Bounds on ground-state correlations in the extended Hubbard model on the chain at n = 1

Spin-½ electrons move on an infinite one-dimensional lattice. The bonds are j–(j+1). Each site has two bonds.

  H = Σ_bonds [−t T_ij + V q_i q_j] + Σ_sites (U/2) q_i²,

with T_ij = Σ_σ (c†_iσ c_jσ + h.c.) and q_i = n_i − 1. Here t = 1, V = 0.5 and U = 5. There is n = 1 electron per site, and e is the ground-state energy per site. What can be proved about ⟨q_0²⟩ and ⟨S_0·S_1⟩, with S_i the spin at i, and about other local means, in any ground state averaged over the translations and point symmetries of H?

Bounds and proved ranges are rounded outwards (lower ends down, upper ends up). Percentages and ratios come from the printed numbers.

Averaging also over spin rotations and the particle–hole symmetry changes none of the means bounded here. The state's expectation values (moments) have the given density, and obey four more kinds of constraint. Minimizing and maximizing a mean over all symmetric moments that do so is a semidefinite program, whose dual certifies the range.

Positivity: ⟨O†O⟩ ≥ 0 for every O on one bond, and for all linear combinations of the following. Operators are taken from windows: those of radius 0 to 7, counted in bonds, around the sites 0 1 2 3 4 hold 5, 7, 9, 11, 13, 15, 17 and 19 sites. The largest supplies c_i; b_i. That of radius 6 supplies S_i; {n_i, n_i²}; c_i c_i; c†_i c_j; c_i c_j; q_i c_j; S_i c_j; c†_i c_j c_j; S_i S_j. Here a pair i, j is a bond; b_iσ = (2n_i,−σ − 1)c_iσ. Adjoints and all spin components are included. Positivity is also imposed for all O on the sites 0 1 2 3. These involve 743 moments and give e ≥ −0.5419.

Energy: a ground state lies below every trial state. Uncorrelated sites, filled at random so as to minimize just the on-site terms, have energy 0. A Hartree–Fock state in a doubled cell (local spins up to 0.41, hardly any net spin) gives e ≤ −0.4207. Matrix-product states of bond dimension 16, 40 and 100 give e ≤ −0.5210, −0.5225 and −0.5226. So the moments' energy is held below −0.5226.

Stationarity: ⟨[H, O]⟩ = 0 for every number-conserving O. A search among O of low degree gave four independent equations with no new moments, raising the bound to −0.5415.

Stability: the state is a ground state of H − μN for some chemical potential μ, so ⟨O†[H − μN, O]⟩ ≥ 0. This is imposed for linear combinations of one-site operators from the window of radius 6. Particle–hole symmetry allows μ = 0, so they may add or remove particles. For Hermitian O it is the sum rule ⟨[O, [H, O]]⟩ ≥ 0:
  O = q_0 gives 2⟨T_01⟩ ≥ 0.

The table has the proved ranges as constraints are added, and then as some are weakened again.
constraints | ⟨q_0²⟩ | ⟨S_0·S_1⟩ | seconds
single bonds and energy | 0.020 to 0.676 | −0.735 to −0.065 | <0.1
positivity and energy | 0.119 to 0.237 | −0.378 to −0.295 | 7
+ stationarity | 0.155 to 0.208 | −0.358 to −0.306 | 7
+ stability | 0.155 to 0.208 | −0.358 to −0.306 | 8
all four, with the mean-field ceiling −0.4207 | 0.115 to 0.280 | −0.375 to −0.192 | 6
no energy ceiling | 0.000 to 0.289 | −0.375 to 0.250 | 6
no energy ceiling and no stability | 0.000 to 1.000 | −0.376 to 0.250 | 5
For ⟨q_0²⟩, stationarity narrows the range by 55%. With no ceiling it is 5.5 times as wide, and there stability cuts 71% of the range. For ⟨S_0·S_1⟩, stationarity narrows the range by 37%. With no ceiling it is 12 times as wide.

With all constraints, and P_ij = c†_i↑ c†_i↓ c_j↓ c_j↑ + h.c., the proved ranges are these, beside uncertified values.
mean | bonds apart | proved range | best trial state | mean field
⟨q_0²⟩ | 0 | 0.155 to 0.208 | 0.169 | 0.166
⟨T_01⟩ | 1 | 0.873 to 0.998 | 0.907 | 0.795
⟨T_03⟩ | 3 | −0.345 to −0.020 | −0.148 | −0.072
⟨S_0·S_1⟩ | 1 | −0.358 to −0.306 | −0.341 | −0.226
⟨S_0·S_2⟩ | 2 | 0.039 to 0.168 | 0.117 | 0.168
⟨S_0·S_3⟩ | 3 | −0.272 to 0.028 | −0.106 | −0.168
⟨S_0·S_4⟩ | 4 | −0.154 to 0.250 | 0.069 | 0.167
⟨q_0 q_1⟩ | 1 | −0.095 to −0.072 | −0.077 | −0.079
⟨q_0 q_2⟩ | 2 | −0.023 to 0.008 | −0.004 | −0.003
⟨q_0 q_3⟩ | 3 | −0.041 to 0.038 | −0.002 | −0.001
⟨q_0 q_4⟩ | 4 | −0.043 to 0.043 | −0.001 | −0.00006
⟨P_01⟩ | 1 | 0.071 to 0.087 | 0.076 | 0.079
⟨P_02⟩ | 2 | −0.021 to 0.004 | −0.006 | −0.003
⟨P_03⟩ | 3 | −0.031 to 0.039 | 0.002 | 0.001

The sign of the spin correlation is antiferromagnetic for ⟨S_0·S_1⟩, and ferromagnetic for ⟨S_0·S_2⟩, and left open for ⟨S_0·S_3⟩ and ⟨S_0·S_4⟩. The ranges exclude the mean-field value of ⟨T_01⟩ and ⟨S_0·S_1⟩. The energy itself is known to 3.6% of the 0.5226 gained over the uncorrelated sites: −0.5415 ≤ e ≤ −0.5226.